A lower bound worked in full for chlorocyclobutadiene (C₄H₃Cl) with C3–C4 at 1.6 Å, (4e, 4o)

The model geometry is planar Cs, with these bond lengths in Å: C1–C2 1.33; C1–C4 1.56; C2–C3 1.55; C3–C4 1.33; C4–Cl 1.69; C1–H1 1.07; C2–H2 1.07; C3–H3 1.07. Angles: C4–C1–C2 89°, Cl–C4–C1 132°, H1–C1–C2 138°, H2–C2–C1 136°, H3–C3–C2 135°. From there C3–C4 is set to 1.6 Å, with the other exactly given coordinates fixed. H is the Coulomb Hamiltonian of 4 electrons in the 4 natural orbitals of a ¹A′ CASSCF/6-31G solution, with 20 inner orbitals (17 a′, 3 a″) kept full.

Orbitals (Cs labels; main atomic weights):
1 (a′): σ(C3–C4); C3 2p 38%, C4 2p 33%
2 (a″): π(C3–C4); C3 2p 50%, C4 2p 45%
3 (a″): π*(C3–C4); C4 2p 48%, C3 2p 47%
4 (a′): σ*(C3–C4); C3 2p 33%, C4 2p 25%, C4 2s 21%

With E_pq = Σ_σ a†_pσ a_qσ, and leaving out the constant energy of the nuclei and inner orbitals, H = Σ h_pq E_pq + ½ Σ (pq|rs)(E_pq E_rs − δ_qr E_ps). The integrals below, rounded to whole millihartrees (mEh), define this finite model, whose lower bounds say nothing about the continuum. Those not related to them by permutation symmetry are zero.
h₁₁ = −2113, h₂₂ = −1591, h₃₃ = −1485, h₄₄ = −1464, h₁₄ = −6, h₂₃ = −6
(11|11) = 617, (22|22) = 422, (33|33) = 454, (44|44) = 605, (11|22) = 453, (11|33) = 452, (11|44) = 591, (22|33) = 431, (22|44) = 458, (33|44) = 470
(12|12) = 45, (13|13) = 20, (14|14) = 157, (23|23) = 149, (24|24) = 29, (34|34) = 38
(11|14) = 8, (11|23) = −5, (12|13) = −5, (12|24) = 1, (12|34) = −38, (13|24) = −24, (13|34) = 4, (14|22) = −2, (14|23) = −119, (14|33) = 7, (14|44) = −2, (22|23) = 6, (23|33) = −6, (23|44) = 3, (24|34) = −1

Enclose its lowest singlet energy E by a trial state and a certificate short enough to check.

Energy bounds are rounded outwards (lower ones down, upper ones up), and floors on eigenvalues and the certificate's constant are rounded down. Gaps come from the printed energies.

The determinant Φ with occupations |2200⟩ has E₀ = 2h₁₁ + 2h₂₂ + (11|11) + (22|22) + 4(11|22) − 2(12|12) = −4647. These orthogonal functions have its spin:
E₃₂²Φ/2, with coupling to Φ (23|23) = 149, lies −2h₂₂ + 2h₃₃ − (22|22) + (33|33) − 4(11|22) + 4(11|33) + 2(12|12) − 2(13|13) = 290 above it
E₄₁²Φ/2, with coupling to Φ (14|14) = 157, lies −2h₁₁ + 2h₄₄ − (11|11) + (44|44) − 4(11|22) + 4(22|44) + 2(12|12) − 2(24|24) = 1338 above it
E₃₂E₄₁Φ, with squared norm 4 and coupling to Φ −2(13|24) + 4(14|23) = −428
E₃₁²E₄₂²Φ/4, with coupling to Φ 0
On Φ and these, H − E₀ has the lower triangle [0; 149, 290; 157, 0, 1338; −428, −400, −400, 4356; 0, 157, 149, −428, 1612]. The coefficients 1, −0.35, −0.1, 0.06, 0.06 give E ≤ −4647 − 106.5338/1.1505 ≤ −4739.59. Full CI, which is numerically exact, gives E ≤ −4746.426, so the correlation energy E₀ − E is 99.426 mEh.

On 4 electrons, H is a sum over pairs of K = (h + h′)/3 + v, where h and h′ act on the pair's two electrons and v is their repulsion. A singlet has on average 3 singlet and 3 triplet pairs. Each costs at least K's lowest eigenvalue for its spin (the D condition). The normalized pair 11 has 2×(−2113)/3 + 617 = −791.7, and 12 has (−2113 − 1591)/3 + 453 ± 45. Here are K's blocks, as rounded lower triangles, each with a floor on its eigenvalues that was proved by exact elimination.
Singlet 11, 14, 22, 23, 33, 44: [−791.7; 8.5, −444.3; 45.0, 1.4, −638.7; −7.1, −62.0, 5.7, −445.3; 20.0, 5.7, 149.0, −11.3, −536.0; 157.0, −5.7, 29.0, −1.4, 38.0, −371.0] ≥ −850.9
Singlet 12, 13, 24, 34: [−736.7; −12.0, −727.3; −3.0, −157.0, −531.3; −143.0, 9.0, 0, −475.0] ≥ −818.1
Triplet 12, 13, 24, 34: [−826.7; −2.0, −767.3; 5.0, 81.0, −589.3; 95.0, −1.0, 2.0, −551.0] ≥ −856.5
Triplet 14, 23: [−758.3; −14.0, −743.3] ≥ −766.8
So E ≥ −3×850.9 − 3×856.5 = −5122.2, a gap of 378% of the correlation energy.

Holes give the Q condition. The full shell has the Fock elements F₁₁ = −2113 + 617 + 2×453 − 45 + 2×452 − 20 + 2×591 − 157 = 1274, F₂₂ = −1591 + 422 + 2×453 − 45 + 2×431 − 149 + 2×458 − 29 = 1292, F₃₃ = −1485 + 454 + 2×452 − 20 + 2×431 − 149 + 2×470 − 38 = 1468, F₄₄ = −1464 + 605 + 2×591 − 157 + 2×458 − 29 + 2×470 − 38 = 1955, F₁₄ = 5 and F₂₃ = −4, and the energy tr(h + F) = −664. Its 4 holes have −F for h and the same repulsion, and form 3 singlet and 3 triplet pairs.
Singlet 11, 14, 22, 23, 33, 44: [−232.3; 9.0, −328.3; 45.0, 1.4, −439.3; −7.1, −62.0, 10.4, −340.0; 20.0, 5.7, 149.0, −6.6, −524.7; 157.0, −5.2, 29.0, −1.4, 38.0, −698.3] ≥ −750.8
Singlet 12, 13, 24, 34: [−357.3; −8.7, −442.0; −2.7, −157.0, −595.3; −143.0, 9.3, 3.3, −633.0] ≥ −698.2
Triplet 12, 13, 24, 34: [−447.3; 1.3, −482.0; 4.7, 81.0, −653.3; 95.0, −1.3, 5.3, −709.0] ≥ −740.2
Triplet 14, 23: [−642.3; −14.0, −638.0] ≥ −654.4
So E ≥ −664 − 3×750.8 − 3×740.2 = −5137.0, a gap of 393%.

Subtracting squares first does better. Let γ_pq = ⟨E_pq⟩ and Γ_pq,rs = Σ_στ ⟨a†_pσ a†_qτ a_sτ a_rσ⟩ = Γ_qp,sr = Γ_rs,pq in a real state, so that ⟨H⟩ = Σ h_pq γ_pq + ½ Σ (pr|qs) Γ_pq,rs. ‖B‖² is ⟨B†B⟩ summed over any spin components, P†_pq = a†_p↑a†_q↓ + a†_q↑a†_p↓ (one term if p = q), and σ_pq = a†_p σ a_q with Pauli's matrices.
s₁ = ‖E₁₄ − 0.5E₂₃ − 0.33E₃₂ + 0.18E₄₁‖² = 0.0324γ₁₁ + 0.1089γ₂₂ + 0.25γ₃₃ + γ₄₄ + 1.0324Γ₁₄,₄₁ + 0.3589Γ₂₃,₃₂ + 0.36Γ₁₁,₄₄ − 0.84Γ₁₂,₄₃ − 1.1188Γ₁₃,₄₂ + 0.33Γ₂₂,₃₃
s₂ = ‖E₁₂ − 0.48E₄₃‖² = γ₂₂ + 0.2304γ₃₃ + Γ₁₂,₂₁ + 0.2304Γ₃₄,₄₃ − 0.96Γ₁₃,₂₄
s₃ = ‖σ₁₁ + 0.51σ₂₂ − 0.04σ₁₄‖² = 3γ₁₁ + 0.7803γ₂₂ + 0.0048γ₄₄ − 0.24γ₁₄ − 3Γ₁₁,₁₁ − 1.02Γ₁₂,₁₂ − 2.04Γ₁₂,₂₁ − 0.0032Γ₁₄,₁₄ − 0.0016Γ₁₄,₄₁ − 0.7803Γ₂₂,₂₂ + 0.24Γ₁₁,₁₄ + 0.0816Γ₁₂,₂₄ + 0.0408Γ₁₂,₄₂
s₄ = ‖P†₁₁ + 0.13P†₄₄ + 0.12P†₂₂ + 0.04P†₃₃‖² = 1.0329 − γ₁₁ − 0.0144γ₂₂ − 0.0016γ₃₃ − 0.0169γ₄₄ + 0.5Γ₁₁,₁₁ + 0.0072Γ₂₂,₂₂ + 0.0008Γ₃₃,₃₃ + 0.00845Γ₄₄,₄₄ + 0.12Γ₁₁,₂₂ + 0.04Γ₁₁,₃₃ + 0.13Γ₁₁,₄₄ + 0.0048Γ₂₂,₃₃ + 0.0156Γ₂₂,₄₄ + 0.0052Γ₃₃,₄₄
s₅ = ‖P†₂₂ + 0.3P†₃₃ + 0.28P†₂₃‖² = 1.2468 − 1.0784γ₂₂ − 0.1684γ₃₃ − 0.728γ₂₃ + 0.5Γ₂₂,₂₂ + 0.0784Γ₂₃,₂₃ + 0.0784Γ₂₃,₃₂ + 0.045Γ₃₃,₃₃ + 0.56Γ₂₂,₂₃ + 0.3Γ₂₂,₃₃ + 0.168Γ₂₃,₃₃
s₆ = ‖P†₁₂ − 0.2P†₃₄ − 0.06P†₁₃‖² = 2.0872 − 1.0036γ₁₁ − γ₂₂ − 0.0436γ₃₃ − 0.04γ₄₄ − 0.024γ₁₄ + 0.12γ₂₃ + Γ₁₂,₁₂ + Γ₁₂,₂₁ + 0.0036Γ₁₃,₁₃ + 0.0036Γ₁₃,₃₁ + 0.04Γ₃₄,₃₄ + 0.04Γ₃₄,₄₃ − 0.12Γ₁₂,₁₃ − 0.12Γ₁₂,₃₁ − 0.4Γ₁₂,₃₄ − 0.4Γ₁₂,₄₃ + 0.024Γ₁₃,₃₄ + 0.024Γ₁₃,₄₃
s₇ = ‖P†₂₂ + 0.33P†₃₃ − 0.14P†₁₁ + 0.03P†₄₄‖² = 1.1294 − 0.0196γ₁₁ − γ₂₂ − 0.1089γ₃₃ − 0.0009γ₄₄ + 0.0098Γ₁₁,₁₁ + 0.5Γ₂₂,₂₂ + 0.05445Γ₃₃,₃₃ + 0.00045Γ₄₄,₄₄ − 0.14Γ₁₁,₂₂ − 0.0462Γ₁₁,₃₃ − 0.0042Γ₁₁,₄₄ + 0.33Γ₂₂,₃₃ + 0.03Γ₂₂,₄₄ + 0.0099Γ₃₃,₄₄
s₈ = ‖P†₁₃ + 0.07P†₁₂ + 0.05P†₃₄‖² = 2.0148 − 1.0049γ₁₁ − 0.0049γ₂₂ − 1.0025γ₃₃ − 0.0025γ₄₄ − 0.1γ₁₄ − 0.14γ₂₃ + 0.0049Γ₁₂,₁₂ + 0.0049Γ₁₂,₂₁ + Γ₁₃,₁₃ + Γ₁₃,₃₁ + 0.0025Γ₃₄,₃₄ + 0.0025Γ₃₄,₄₃ + 0.14Γ₁₂,₁₃ + 0.14Γ₁₂,₃₁ + 0.007Γ₁₂,₃₄ + 0.007Γ₁₂,₄₃ + 0.1Γ₁₃,₃₄ + 0.1Γ₁₃,₄₃

In ⟨H⟩ − 223s₁ − 77.3s₂ − 62.6s₃ − 495s₄ − 25s₅ − 92s₆ − 120s₇ − 18.6s₈, these coefficients change:
constant: −1.0329×495 − 1.2468×25 − 2.0872×92 − 1.1294×120 − 2.0148×18.6 ≥ −907.49
γ₁₁: −2113 − 0.0324×223 − 3×62.6 + 495 + 1.0036×92 + 0.0196×120 + 1.0049×18.6 ≈ −1699.65
γ₂₂: −1591 − 0.1089×223 − 77.3 − 0.7803×62.6 + 0.0144×495 + 1.0784×25 + 92 + 120 + 0.0049×18.6 ≈ −1495.25
γ₃₃: −1485 − 0.25×223 − 0.2304×77.3 + 0.0016×495 + 0.1684×25 + 0.0436×92 + 0.1089×120 + 1.0025×18.6 ≈ −1517.83
γ₄₄: −1464 − 223 − 0.0048×62.6 + 0.0169×495 + 0.04×92 + 0.0009×120 + 0.0025×18.6 ≈ −1675.1
γ₁₄: −12 + 0.24×62.6 + 0.024×92 + 0.1×18.6 ≈ 7.09
γ₂₃: −12 + 0.728×25 − 0.12×92 + 0.14×18.6 ≈ −2.24
Γ₁₁,₁₁: 308.5 + 3×62.6 − 0.5×495 − 0.0098×120 ≈ 247.62
Γ₁₂,₁₂: 453 + 1.02×62.6 − 92 − 0.0049×18.6 ≈ 424.76
Γ₁₂,₂₁: 45 − 77.3 + 2.04×62.6 − 92 − 0.0049×18.6 ≈ 3.31
Γ₁₃,₁₃: 452 − 0.0036×92 − 18.6 ≈ 433.07
Γ₁₃,₃₁: 20 − 0.0036×92 − 18.6 ≈ 1.07
Γ₁₄,₁₄: 591 + 0.0032×62.6 ≈ 591.2
Γ₁₄,₄₁: 157 − 1.0324×223 + 0.0016×62.6 ≈ −73.13
Γ₂₂,₂₂: 211 + 0.7803×62.6 − 0.0072×495 − 0.5×25 − 0.5×120 ≈ 183.78
Γ₂₃,₂₃: 431 − 0.0784×25 = 429.04
Γ₂₃,₃₂: 149 − 0.3589×223 − 0.0784×25 ≈ 67.01
Γ₃₃,₃₃: 227 − 0.0008×495 − 0.045×25 − 0.05445×120 ≈ 218.95
Γ₃₄,₃₄: 470 − 0.04×92 − 0.0025×18.6 ≈ 466.27
Γ₃₄,₄₃: 38 − 0.2304×77.3 − 0.04×92 − 0.0025×18.6 ≈ 16.46
Γ₄₄,₄₄: 302.5 − 0.00845×495 − 0.00045×120 ≈ 298.26
Γ₁₁,₁₄: 16 − 0.24×62.6 ≈ 0.98
Γ₁₁,₂₂: 45 − 0.12×495 + 0.14×120 = 2.4
Γ₁₁,₃₃: 20 − 0.04×495 + 0.0462×120 ≈ 5.74
Γ₁₁,₄₄: 157 − 0.36×223 − 0.13×495 + 0.0042×120 ≈ 12.87
Γ₁₂,₁₃: −10 + 0.12×92 − 0.14×18.6 ≈ −1.56
Γ₁₂,₂₄: 2 − 0.0816×62.6 ≈ −3.11
Γ₁₂,₃₁: −10 + 0.12×92 − 0.14×18.6 ≈ −1.56
Γ₁₂,₃₄: −48 + 0.4×92 − 0.007×18.6 ≈ −11.33
Γ₁₂,₄₂: −4 − 0.0408×62.6 ≈ −6.55
Γ₁₂,₄₃: −238 + 0.84×223 + 0.4×92 − 0.007×18.6 ≈ −14.01
Γ₁₃,₂₄: −76 + 0.96×77.3 ≈ −1.79
Γ₁₃,₃₄: 8 − 0.024×92 − 0.1×18.6 ≈ 3.93
Γ₁₃,₄₂: −238 + 1.1188×223 ≈ 11.49
Γ₁₃,₄₃: 14 − 0.024×92 − 0.1×18.6 ≈ 9.93
Γ₂₂,₂₃: 12 − 0.56×25 = −2
Γ₂₂,₃₃: 149 − 0.33×223 − 0.0048×495 − 0.3×25 − 0.33×120 ≈ 25.93
Γ₂₂,₄₄: 29 − 0.0156×495 − 0.03×120 ≈ 17.68
Γ₂₃,₃₃: −12 − 0.168×25 = −16.2
Γ₃₃,₄₄: 38 − 0.0052×495 − 0.0099×120 ≈ 34.24
Sharing each, unrounded, among its equal moments gives new integrals, and a new K.
Singlet 11, 14, 22, 23, 33, 44: [−637.85; 2.36, −606.84; 2.40, 1.41, −629.27; −7.07, −62.00, −1.94, −508.32; 5.74, 5.66, 25.93, −11.98, −574.00; 12.87, −1.16, 17.68, −1.41, 34.24, −520.21] ≥ −639.83
Singlet 12, 13, 24, 34: [−636.89; −1.94, −638.36; −3.65, 4.85, −569.78; −12.67, 8.11, 1.63, −581.57] ≥ −639.85
Triplet 12, 13, 24, 34: [−643.52; −0.37, −640.49; 0.54, −6.64, −627.78; 1.34, −4.18, 3.63, −614.50] ≥ −643.61
Triplet 14, 23: [−460.59; −14.00, −642.33] ≥ −643.41
So E ≥ −907.49 − 3×639.85 − 3×643.61 = −4757.87, a gap of 12%, and with the short trial state −4757.87 ≤ E ≤ −4739.59.

What each square buys, with the weights optimized afresh each time:
square | E ≥ with those up to it | E ≥ with all but it
s₁ | −4989 | −4985
s₂ | −4891.4 | −4816.4
s₃ | −4885.9 | −4858.1
s₄ | −4788.3 | −4868.8
s₅ | −4779.1 | −4767.5
s₆ | −4774.7 | −4778.3
s₇ | −4763.2 | −4773.7
s₈ | −4757.7 | −4763.2

A semidefinite program over all squares of aa, a†a† and a†a (DQG) certifies −4750.36 (a gap of 4.0%, in 0.04 s). Adding T1 and T2′, the sums of two squares of cubic operators whose three-electron terms cancel, gives −4746.588 (a gap of 0.16%, in 0.1 s).